Delsarte–Yudin bounds for 46 axes on ℝP³ with the soft-core repulsion 1/(1 + (r/0.6)³)

N = 46 undirected axes in ℝ⁴ act as classical particles. Two at an angle θ have the distance r = sin θ. (As unit quaternions they are orientations of a rigid body, and θ is half the rotation angle.) The energy E sums 1/(1 + (r/0.6)³) over all 1035 pairs, and E₀ is its minimum. Particles may coincide.

Bounds are rounded outwards (lower ones down, upper ones up). Gaps and the slack on the trial come from the printed bounds, and shares of the slack are rounded so that they add up.

Write 1/(1 + (r/0.6)³) as f(t), with t = cos²θ. The zonal polynomials of ℝP³ are P₁ = (4t − 1)/3, P₂ = (16t² − 12t + 1)/5, P₃ = (64t³ − 80t² + 24t − 1)/7, P₄ = (256t⁴ − 448t³ + 240t² − 40t + 1)/9, P₅ = (1024t⁵ − 2304t⁴ + 1792t³ − 560t² + 60t − 1)/11, … By the addition theorem, each structure factor S_k = 1 + (1/23) Σ_pairs P_k(t) is a sum of squares. For h = Σ c_k P_k,
E = 1058 c₀ − 23 h(1) + Σ_pairs (f − h) + 23 Σ_(k≥1) c_k S_k,
so E₀ ≥ 1058 c₀ − 23 h(1) if h ≤ f and c₁, c₂, … ≥ 0. Numerically f = 0.289 + 0.455 P₁ + 0.250 P₂ + 0.0688 P₃ − 0.00774 P₄ − 0.0220 P₅ − 0.0160 P₆ + … The negative P₄ term rules out h = f.

Linear programs find h, and interval arithmetic proves h ≤ f. The dual optimum (uncertified) gives a particle w partners at each contact point t, and its first negative S_k shows the least degree worth trying next.
degree | t (w) with w ≥ 0.01 | f(t) | lower bound | next S_k ≤ −0.002 (k ≤ 20) | seconds
1 | 0.233 (45) | 0.243 | 251.9 | S₂ = −7.4 | 0.03
2 | 0 (21.8), 0.452 (23.2) | 0.178, 0.347 | 274.63 | S₃ = −4.1 | 0.03
3 | 0.053 (26.6), 0.473 (17.7), 1 (0.72) | 0.19, 0.361, 1 | 279.493 | S₆ = −2.1 | 0.04
6 | 0 (9.8), 0.094 (17.2), 0.471 (17.2), 1 (0.78) | 0.178, 0.2, 0.36, 1 | 279.578 | – | 0.05

The best of 300 descents puts the particles on 25 sites, to within r = 0.02: 21 sites holding 2 and 4 sites holding 1. Between sites t runs from 0 to 0.7. Its S_k start 3.6×10⁻⁵, 0.0027, 0.0096, 4.6, 1.7, 0.78. Its verified energy gives 279.578 ≤ E₀ ≤ 279.784. Random positions average 298.89, so the correlation energy (the amount that the upper bound saves) is 19.11. Relative to the correlation energy, the gap is 146% at degree 1, 27% at 2, 1.5% at 3 and 1.1% at 6.

A short certificate is exactly
h = 0.28597 + 0.4363 P₁ + 0.2226 P₂ + 0.0531 P₃ + 0.002 P₆,
with h ≤ f proved on 21 subintervals. It has h(1) = 0.99997 against f(1) = 1, so E₀ ≥ 279.556. Its slack on the trial is 0.228. From unrounded values, the S_k supply 27.2% of that, including S₂ (6.1%), S₃ (5.2%) and S₆ (15.7%). The table shares out the rest, assigning the trial's pairs to the nearest local minimum of f − h.
t | P₁, P₂, P₃, P₆ | f | h | pairs | share of slack
0 | −0.333, 0.2, −0.143, 0.077 | 0.17763 | 0.17762 | 378 | 3.8%
0.089 | −0.215, 0.012, 0.078, −0.056 | 0.19898 | 0.19897 | 195 | 7.8%
0.471 | 0.295, −0.221, −0.108, −0.097 | 0.35955 | 0.35952 | 441 | 60.9%
1 | 1, 1, 1, 1 | 1.00000 | 0.99997 | 21 | 0.3%

The same h gives E₀ ≥ 0.142985N² − 0.499985N for every N.
N | lower | trial's sites × occupancy | upper
44 | 254.819 | 11×2 + 22×1 | 255.410
45 | 267.045 | 9×2 + 27×1 | 267.714
46 | 279.556 | 21×2 + 4×1 | 279.784
47 | 292.354 | 12×2 + 23×1 | 292.999
48 | 305.438 | 17×2 + 14×1 | 305.939

Must particles come close? If all pairs have r ≥ r₀, h ≤ f is only needed there, and degree 20 gives E ≥ 279.591 for r₀ = 0.02, E ≥ 279.652 for r₀ = 0.05 and E ≥ 279.826 for r₀ = 0.1. The last exceeds the upper bound, so every ground state has a pair with r < 0.1.